Finite-size gap criteria for a 5-state chain with a matrix-product ground state

On an infinite chain with the states |0⟩, |1⟩, |2⟩, |3⟩, |4⟩, Ω has amplitudes ⋯A(s₁)A(s₂)⋯, where
A(0) = [[0,0,2], [2,0,0], [0,1,0]]
A(1) = [[1,0,0], [0,1,0], [0,0,2]]
A(2) = [[0,0,0], [0,0,2], [1,0,0]]
A(3) = [[0,1,0], [0,0,1], [2,0,0]]
A(4) = [[2,0,0], [0,0,0], [0,0,0]]
In H = Σhᵢ, each h projects 2 adjacent sites on the kernel of their density matrix in Ω. Bound the bulk gap Δ.

All bounds are rounded outwards (lower ones down, upper ones up). The percentage width comes from the printed bounds, as does the factor after “at least”, which is rounded down.

The entries of A(s₁)A(s₂) give the 2-site states that occur in Ω:
(1,1): 2|02⟩ + 4|03⟩ + |11⟩ + 2|14⟩ + 2|30⟩ + 2|41⟩ + 4|44⟩
(1,2): 2|00⟩ + |13⟩ + |31⟩ + 2|43⟩
(1,3): 4|01⟩ + 2|10⟩ + 2|32⟩ + |33⟩ + 4|40⟩
(2,1): 2|01⟩ + 4|04⟩ + 2|10⟩ + 2|22⟩ + 4|23⟩ + |32⟩ + 2|33⟩
(2,2): 2|03⟩ + |11⟩ + 2|20⟩ + |30⟩
(2,3): 4|00⟩ + 2|12⟩ + |13⟩ + 4|21⟩ + 2|31⟩
(3,1): 2|00⟩ + 2|12⟩ + 4|13⟩ + |21⟩ + 2|24⟩ + 2|31⟩ + 4|34⟩
(3,2): |01⟩ + 2|10⟩ + |23⟩ + 2|33⟩
(3,3): 2|02⟩ + |03⟩ + 4|11⟩ + 2|20⟩ + 4|30⟩
They span 9 of 25 dimensions. Products of length 2 span all 3×3 matrices and 3 sites have exactly 9 zero-energy states. So on any longer stretch those differ only by their end indices, and Ω is the infinite chain's only one. The range of h is the orthogonal complement, spanned by these vectors:
|42⟩
2|24⟩ − |34⟩; |00⟩ + |24⟩ − 2|31⟩; |00⟩ − 2|12⟩ + |24⟩ − |43⟩; |12⟩ − 2|13⟩ + |24⟩ + |34⟩ + |43⟩; |00⟩ + 2|12⟩ − 2|21⟩ − |34⟩ − |43⟩
|01⟩ + |22⟩ − |23⟩ − |40⟩; |04⟩ − 2|22⟩; |01⟩ + |04⟩ − |23⟩ − 2|32⟩; |01⟩ − |04⟩ + |10⟩ + |23⟩ − 2|33⟩ − |40⟩; 2|01⟩ − 2|04⟩ − 2|10⟩ + 2|23⟩ − |40⟩
|14⟩ − |41⟩; |14⟩ + |41⟩ − |44⟩; 2|11⟩ + |14⟩ − 2|30⟩; |02⟩ + 2|03⟩ − 2|20⟩ − |41⟩ − 2|44⟩; 3|02⟩ − |14⟩ + |20⟩ − 2|30⟩

H² is H plus anticommutators, and only those of overlapping terms can be negative. Projectors obey {h₁,h₂} ≥ −c(h₁ + h₂), where c² is the largest eigenvalue x < 1 of h₁h₂. Its distinct blocks with such an x above 0:
On the 41 states connected to |000⟩ h₁ and h₂ have ranks 26 and 26; x = 0.688
On the 42 states connected to |001⟩ h₁ and h₂ have ranks 27 and 27; x = 0.682
On the 42 states connected to |002⟩ h₁ and h₂ have ranks 27 and 27; x = 0.712
So c ≤ 0.844: H² ≥ (1 − 2c)H has coefficient −0.688 and fails.

Finite-size criteria. Let εₘ be the least nonzero level of m consecutive terms. Here ε₃ ≥ 0.1231, so for weights wⱼ the translates of (Σwⱼhⱼ)² sum to at least ε₃(Σwⱼ)²H/3, by Cauchy–Schwarz. That sum counts the products of terms n apart with weight qₙ = Σwⱼwⱼ₊ₙ. Compared with q₁H², it lacks only products of commuting terms, which are ≥ 0, and h² = h bounds its excess.
Knabe's flat weights: w = (1, 1, 1), q = (3, 2, 1), so 2H² + H ≥ (3²/3)·0.1231H, which is empty unless ε₃ > 1/3.
Gosset and Mozgunov's j(m + 1 − j): w = (3, 4, 3), q = (34, 24, 9), so 24H² + 10H ≥ (10²/3)·0.1231H, which is empty unless ε₃ > 3/10.

The transfer map E(X) = ΣA(s)XA(s)ᵀ is [[5,1,4], [4,1,5], [5,1,4]] on X₁₁,X₂₂,X₃₃ and [[1,1,4], [2,2,4], [2,2,2]] on X₁₂,X₂₃,X₃₁ (likewise transposed). From x⁴(x − 10)(x² − 5x − 10)² = 0 its top eigenvalue is λ = 10, with left eigenvector L = diag(49, 10, 41) and right R = diag(1, 1, 1). The next in modulus is 6.53, so the correlation length is 2.35.

One site has density matrix [[277,0,0,0,0], [0,223,0,0,98], [0,0,81,102,0], [0,0,102,223,0], [0,98,0,0,196]]/1000. A single mode Σₓe^(ikx)(Oₓ − ⟨O⟩)Ω is orthogonal to Ω, so Δ is at most its energy f/S, where f and S are the Fourier sums over all x of ⟨O₀†HOₓ⟩ and of the connected Cₓ = ⟨O₀†Oₓ⟩. Cₓ and S come from unrounded values. The 9 best distinct bounds from the |s⟩⟨t| (all of these have ⟨O⟩ = 0), with k the best multiple of π/2 or π/3 for each O:
O | C₀, C₁, C₂ | f | k | S | Δ ≤
|0⟩⟨1| | 223/1000, 257/5000, 0.0356 | 0.2248 − 0.002300 cos k | 0 | 0.5349 | 0.416
|0⟩⟨2| | 81/1000, 41/2500, 0.00726 | 0.08079 + 0.007578 cos k | 0 | 0.1575 | 0.562
|0⟩⟨3| | 223/1000, 36/625, 0.0267 | 0.219 + 0.0297 cos k | 0 | 0.499 | 0.499
|0⟩⟨4| | 49/250, 0, 49/3125 | 0.1820 − 0.02337 cos k | 0 | 343/1250 | 0.579
|1⟩⟨0| | 277/1000, 257/5000, 0.0356 | 0.371 + 0.0134 cos k | 0 | 0.589 | 0.653
|1⟩⟨2| | 81/1000, 81/5000, 53/5000 | 0.1051 + 0.01139 cos k | 0 | 69/400 | 0.676
|3⟩⟨0| | 277/1000, 36/625, 0.0267 | 0.310 + 0.0284 cos k | 0 | 0.553 | 0.612
|3⟩⟨1| | 223/1000, 0.0397, 0.0232 | 0.2544 + 0.01338 cos k | 0 | 0.4382 | 0.612
|3⟩⟨4| | 49/250, 0, 49/3125 | 0.1833 − 0.02452 cos k | 0 | 833/3125 | 0.596
Optimizing a plane wave of one tensor B that replaces the A's on 1, 2, 3 sites (36, 180, 900 parameters, 7 s) gives Δ ≤ 0.0373, 0.0342, 0.0339 at k = 0.

The lower bounds from each length follow, but no length makes a finite-size criterion positive. A semidefinite program also finds a γ for which H² − γH splits into positive m-term pieces and positive distant products, so Δ ≥ γ.
m | largest matrix | εₘ ≥ | unknowns in the program | γ | seconds
2 | 42 | 0.1560 | 46 | fails (≈ −0.29) | 0.06
3 | 209 | 0.1231 | 2301 | 0.0208 | 7

So 0.0208 ≤ Δ ≤ 0.0339, a width of 39% of the upper bound. The level ε₃ exceeds Δ by a factor of at least 3.6.